Ising model on the trellis lattice, with J₁, J₂, J₂′, W and h

The infinite trellis lattice has sites (0,0), (0,1), repeated with periods (2,0) and (1,2), with metric R² = x² + 3y². Each site has a spin σ = ±1, and H = Σ J σᵢσⱼ + Σ W σᵢσⱼσₖ − Σ h σᵢ, counting each pair once, with couplings labelled by symmetry class. W acts on every image of the right triangle (0,0), (2,0), (0,1) (2 per site).

class | R² | example | pairs per site
1 | 3 | (0,0) to (0,1) | 1/2
2 | 4 | (1,−1) to (0,0) | 1
2′ | 4 | (0,0) to (2,0) | 1

Bound the ground-state energy per site, E₀, for (J₁, J₂, J₂′, W, h) = (3, −1, 2, −1, 3), (3, −1, 2, 1, 11) and (5, 2, 1, −1, 4).

With spatial averages M = ⟨σ⟩, C = ⟨σᵢσⱼ⟩ and T = ⟨σᵢσⱼσₖ⟩, the energy per site is E = (1/2)J₁C₁ + J₂C₂ + J₂′C₂′ + 2WT − hM. An inequality that holds in every state of a small cluster can be averaged over all the cluster's symmetry images. That makes it a linear constraint on these moments in any configuration, periodic or not. Below, a, b, c, … are the values on a cluster's sites, in order, and brackets give the classes of their pairs. Each step adds a constraint that the last optimum violates, and minimizes E again. The steps were picked from a wider search, with the final certificate known.

For (3, −1, 2, −1, 3), E = −3M + (3/2)C₁ − C₂ + 2C₂′ − 2T. Term by term, E ≥ −19/2 at the moments (M, C₁, C₂, C₂′, T) = (1, −1, 1, −1, 1).
On the pair a (0,0), b (0,1) [in class 1], L₁ = ⟨(1−a)(1−b)⟩ = 1 − 2M + C₁ ≥ 0. It was −2 at the last optimum; now linear programming gives E ≥ −13/2 at (1, 1, 1, −1, 1).
On the equilateral triangle a (1,−1), b (0,0), c (2,0) [ab, ac in class 2; bc in 2′], ⟨(b+c−a)²⟩ = 3 − 4C₂ + 2C₂′ ≥ 1, as the sum is odd, so L₂ = 1 − 2C₂ + C₂′ ≥ 0. It was −2; now E ≥ −11/2 at (1, 1, 0, −1, 1).
On (0,0), (2,0), (0,1) [ab in class 2′; abc in T], ⟨(1−a)(1−b)(1−c) + (1+a)(1+b)(1−c)⟩ = 2 − 2M + 2C₂′ − 2T, so L₃ = 1 − M + C₂′ − T ≥ 0. It was −2; now E ≥ −4 at (0, −1, 1/2, 0, 1).
On (0,0), (2,0), (0,1) [ac in class 1; abc in T], ⟨(1−a)(1−b)(1−c) + (1+a)(1−b)(1+c)⟩ = 2 − 2M + 2C₁ − 2T, so L₄ = 1 − M + C₁ − T ≥ 0. It was −1; now E ≥ −7/2 at (0, −1, 0, −1, 0).
The certificate is E + 7/2 = (1/2)L₁ + (1/2)L₂ + (3/2)L₃ + (1/2)L₄ + (1/2)(1 + C₁), in which no term is negative. From above, a search of periodic cells suggests σ = −1 only where 2x − y ≡ 0, 3 mod 8 (4-site cell). Per cell 2 of 2, 2 of 4 and 4 of 4 pairs are antiparallel, which matches the optimum, so E₀ = −7/2.
Relative to the ordering energy (a uniformly random configuration’s energy minus this one’s), 7/2, the gap went 171%, 86%, 57%, 14%, 0, and dropping one constraint reopens it to 29% (L₁), 29% (L₂), 57% (L₃) or 14% (L₄). For general couplings the multipliers are (2W + h)/2 on L₁, −J₂/2 on L₂, (J₂ + 2J₂′)/2 on L₃, (−J₂ − 2J₂′ − 4W)/2 on L₄ and (J₁ + J₂ + 2J₂′ + 2W − h)/2 on (1 + C₁). Varying h alone, the proof holds for 2 ≤ h ≤ 4. Above 4 the structure is beaten by σ = +1 everywhere, with moments (1, 1, 1, 1, 1).

For (3, −1, 2, 1, 11), E = −11M + (3/2)C₁ − C₂ + 2C₂′ + 2T. With L₁ to L₄, E ≥ −27/2 at (1, 1, 0, −1, −1).
On (0,0), (2,0) [in class 2′], L₅ = ⟨(1−a)(1−b)⟩ = 1 − 2M + C₂′ ≥ 0. It was −2; now E ≥ −21/2 at (1, 1, 1, 1, −1).
On the sites of L₄, ⟨(1−a)(1−b)(1+c) + (1+a)(1−b)(1−c)⟩ = 2 − 2M − 2C₁ + 2T, so L₆ = 1 − M − C₁ + T ≥ 0. It was −2; now E ≥ −43/6 at (1/3, −1/3, 1/3, −1/3, −1).
On the rectangle a (0,0), b (2,0), c (0,1), d (2,1), add these lines, whose means follow the arrows:
  ac + bd → 2C₁
  abc + abd + acd + bcd → 4T
Over 2⁴ states the least sum is −2, so L₇ = 1 + C₁ + 2T ≥ 0. It was −4/3; now E ≥ −7 at (1/2, 0, 1/2, 0, −1/2).
The certificate is E + 7 = (25/8)L₁ + (1/2)L₂ + (3/2)L₅ + (7/4)L₆ + (1/8)L₇. Take σ = −1 only at (1,−1), (0,0), with periods (4,0), (2,4) (8-site cell). Per cell 2 of 4, 2 of 8 and 4 of 8 pairs are antiparallel, which matches the optimum, so E₀ = −7.
Relative to the ordering energy, 7, the gap went 93%, 50%, 2.4%, 0, and dropping one constraint reopens it to 60% (L₁), 7.1% (L₂), 21% (L₅), 50% (L₆) or 2.4% (L₇). As C₂′ = −(3/4)L₁ + L₅ − (1/2)L₆ + (1/4)L₇, any configuration within ε of E₀ has −(2/7)ε ≤ C₂′ ≤ 2ε.

For (5, 2, 1, −1, 4), E = −4M + (5/2)C₁ + 2C₂ + C₂′ − 2T. With L₁ to L₇, E ≥ −11/2 at (0, −1, −1, −1, 0).
On the sites of L₂, (a+b+c)² ≥ 1 gives L₈ = 1 + 2C₂ + C₂′ ≥ 0. It was −2; now E ≥ −9/2 at (1, 1, −1, 1, 1).
On (1,−1), (0,0) [in class 2], L₉ = ⟨(1−a)(1−b)⟩ = 1 − 2M + C₂ ≥ 0. It was −2; now E ≥ −23/6 at (1/3, −1/3, −1/3, −1/3, 1/3).
On a (0,0), b (0,1), c (2,1), d (−1,2), e (1,2), add:
  −(a + d) − 2(b + c + e) → −8M
  ab → C₁
  2(be + ce) + bd → 5C₂
  2bc + de → 3C₂′
  ad − ae → 0, in a further class 5, with R² = 13
  −2abc → −2T
Over 2⁵ states the least sum is −5, so L₁₀ = 5 − 8M + C₁ + 5C₂ + 3C₂′ − 2T ≥ 0. It was −4/3; now E ≥ −37/10 at (1/5, −3/5, −3/5, 1/5, 1/5).
On a (−1,−1), b (1,−1), c (3,−1), d (−2,0), e (0,0), f (2,0), g (4,0), k (−2,1), l (0,1), m (2,1), o (4,1), p (−1,2), r (1,2), s (3,2), add:
  −3(d + g + k + o) − 4(a + b + c + e + f + l + m + p + r + s) → −52M
  4(el + fm) + 2(dk + go) → 12C₁
  4(ad + ae + be + bf + cf + cg + kp + lp + lr + mr + ms + os) → 48C₂
  3(de + fg + kl + mo) + 2(ab + bc + ef + lm + pr + rs) → 24C₂′
  2(ac + ps) − (df + eg + km + lo) → 0, in a further class 6, with R² = 16
  −(dek + dkl + fgo + gmo) − 3(del + efl + efm + ekl + elm + fgm + flm + fmo) → −28T
Over 2¹⁴ states the least sum is −44, so L₁₁ = 11 − 13M + 3C₁ + 12C₂ + 6C₂′ − 7T ≥ 0. It was −4/5; now E ≥ −51/14 at (1/7, −5/7, −5/7, 3/7, 1/7).
The certificate is E + 51/14 = (11/14)L₁ + (3/2)L₄ + (4/7)L₈ + (1/14)L₁₁. Take σ = −1 only at (−2,−4), (−4,−3), (0,−3), (2,−3), (4,−3), (6,−3), (−4,0), (−2,0), (0,0), (2,0), (6,0), (4,1), (−3,2), (−1,2), (1,2), (7,2), (3,3), (5,3), (−4,4), (−2,4), (0,4), (2,5), (4,5), (6,5), (−3,6), (−1,6), (1,7), (3,7), (5,7), (7,7), with periods (12,0), (0,12) (72-site cell). Per cell 30 of 36, 60 of 72 and 20 of 72 pairs are antiparallel, and the moments are (1/6, −2/3, −2/3, 4/9, 1/6), so −51/14 ≤ E₀ ≤ −32/9. The gap, (4/7)·(1/9) + (1/14)·(1/3) = 11/126, comes from L₈ = 1/9 and L₁₁ = 1/3. The search did not close it.
Relative to the ordering energy, 32/9, the gap went 55%, 27%, 7.8%, 4.1%, 2.5%, and dropping one constraint widens it to 9.3% (L₁), 31% (L₄), 7.8% (L₈) or 4.1% (L₁₁). The simpler choice of σ = −1 only at (1,−5), (−2,−3), (0,−3), (2,−3), (−2,0), (0,0), (2,0), (6,0), (4,1), (−3,2), (−1,2), (1,2), (3,3), (5,3), (−2,4), (0,4), (2,5), (4,5), (−1,6), (1,7), with periods (10,0), (5,10) (50-site cell) has moments (1/5, −3/5, −3/5, 9/25, 1/5), so the certificate's nonzero terms are L₈ = 4/25 and L₁₁ = 4/25, and it lies (4/7)·(4/25) + (1/14)·(4/25) = 18/175 above the lower bound.

The searches whose results were kept took 2 s.